Lower bounds from spin-reflection positivity for a 12-site piece of the triangular lattice in the attractive Hubbard model

The sites, with one orbital each, lie on a triangular grid:

 1   2       3   4
   5   6   7   8
 9  10  11
  12

The 20 nearest-neighbour bonds are 1–2, 3–4, 5–6–7–8, 9–10–11, 1–5, 2–5, 2–6, 3–7, 3–8, 4–8, 5–9, 5–10, 6–10, 6–11, 7–11, 9–12 and 10–12. The Hamiltonian is H = −t Σ hᵢⱼ + U Σ nᵢ↑nᵢ↓, where hᵢⱼ = Σσ (c†ᵢσ cⱼσ + h.c.) hops along a bond. Here t = 1 and U = −4, so energies are in units of t.

E(N) is the lowest energy of this finite lattice model with N electrons. We certify E(12) and its even neighbours.

Bounds are rounded outwards (lower ones down, upper ones up), unless marked ≈. Differences and percentages come from the printed numbers, and errors marked < are rounded up.

Every multiplet of 12 electrons has a state with six of each spin. Its amplitudes form a 924×924 matrix W, indexed by the up and down occupations a and b. H acts as L(W) = TW + WT + D∘W, where T is the one-body operator for six spinless fermions, ∘ multiplies entries and D(a, b) = −4a·b. So D is minus a Gram matrix.

Replacing a Hermitian W by |W| can't raise that term and changes no other, so some lowest state has W₀ ⪰ 0 (Lieb). If W ≻ 0 and L(W) ⪰ eW, then E(12) tr(W₀W) = tr(W₀L(W)) ≥ e tr(W₀W). This matrix form of Barta's bound needs only 924×924 factorizations for 853,776 amplitudes. The one-electron levels are −3.792, −2.628, −1.618, −1.326, 0.279, 0.530, 0.618, 1, 1.244, 1.504, 2 and 2.189. W = 1 has L(W) = 2T − 24, so the lowest six give e ≈ 2×(−8.555) − 24 = −41.110. The best determinant found gives −31.51752 and a converged Lanczos vector −33.17837. Errors below are measured from the latter, as shares of the correlation energy between the two, 1.66085.

The matrix exp(−βT) is a number-projected BCS state, and multiplying its entries by exp(−gD), a Gutzwiller factor, keeps it positive. With tr W² = 1 and δ = 10⁻⁷ added to the diagonal, the largest e and the Rayleigh quotient bracket E(12) (a dash is below −100):

β | g = 0 | g = 0.05 | g = 0.1 | g = 0.2 | g = 0.3
0.3 | [−35.0, −31.7] | [−35.7, −31.1] | [−36.3, −30.3] | [−37.5, −28.8] | [−38.5, −27.4]
0.5 | [−67, −32.44] | [−34.4, −32.47] | [−34.8, −32.1] | [−36.1, −30.6] | [−37.3, −28.9]
0.7 | [–, −32.20] | [−46, −32.72] | [−33.98, −32.74] | [−35.3, −31.7] | [−36.6, −30.0]
1.5 | [–, −31.0] | [−75, −32.20] | [−43.0, −32.82] | [−36.1, −32.66] | [−35.9, −31.2]
3 | [–, −30.4] | [−85, −31.7] | [−63, −32.51] | [−57, −32.67] | [−56, −31.5]
10 | [–, −30.1] | [–, −31.4] | [–, −32.21] | [–, −32.51] | [−96, −31.4]

The best lower bound here, at β = 0.7 and g = 0.1, errs by 48%, and the best upper bound, at β = 1.5 and g = 0.1, by 22%. The latter state's own lower bound is worse than that of W = 1. Lanczos vectors grown from W = 1 needn't be positive, so δ is tuned for their lower bounds.

steps | least eigenvalue of W | δ | E(12) ≥ | error | E(12) ≤ | error
4 | −0.01 | 0.03 | −35.63 | 148% | −32.021 | 70%
8 | −0.005 | 0.03 | −34.66 | 89% | −32.972 | 12%
12 | −0.004 | 0.03 | −36.15 | 179% | −33.122 | 3.4%
16 | −6×10⁻⁴ | 0.003 | −34.75 | 95% | −33.167 | 0.68%
24 | −5×10⁻⁵ | 0.001 | −34.35 | 71% | −33.17766 | 0.043%
32 | −10⁻⁵ | 0.001 | −33.98 | 48% | −33.17830 | 0.0042%
48 | 3×10⁻⁶ | 3×10⁻⁵ | −33.213 | 2.1% | −33.17837 | <0.0007%

After 131 Lanczos steps, W's eigenvalues begin 0.568, 0.446, 0.242, 0.210 and 0.181. With δ = 10⁻⁹ it proves −33.17838 ≤ E(12) ≤ −33.17837, in 14 s. Other sectors go the same way.

N | size of W | free electrons | E(N) ≥ | E(N) ≤ | E(N) − E(N − 2)
6 | 220 | −16.076 | −20.9571 | −20.9570 | –
8 | 495 | −18.728 | −26.2247 | −26.2246 | [−5.2677, −5.2675]
10 | 792 | −18.170 | −29.7951 | −29.7950 | [−3.5705, −3.5703]
12 | 924 | −17.110 | −33.1784 | −33.1783 | [−3.3834, −3.3832]
14 | 792 | −15.874 | −36.3687 | −36.3686 | [−3.1904, −3.1902]
16 | 495 | −13.874 | −39.1795 | −39.1794 | [−2.8109, −2.8107]

So at N = 12 the next pair costs 0.1928 to 0.1932 more than the last, against 0.176 for free electrons.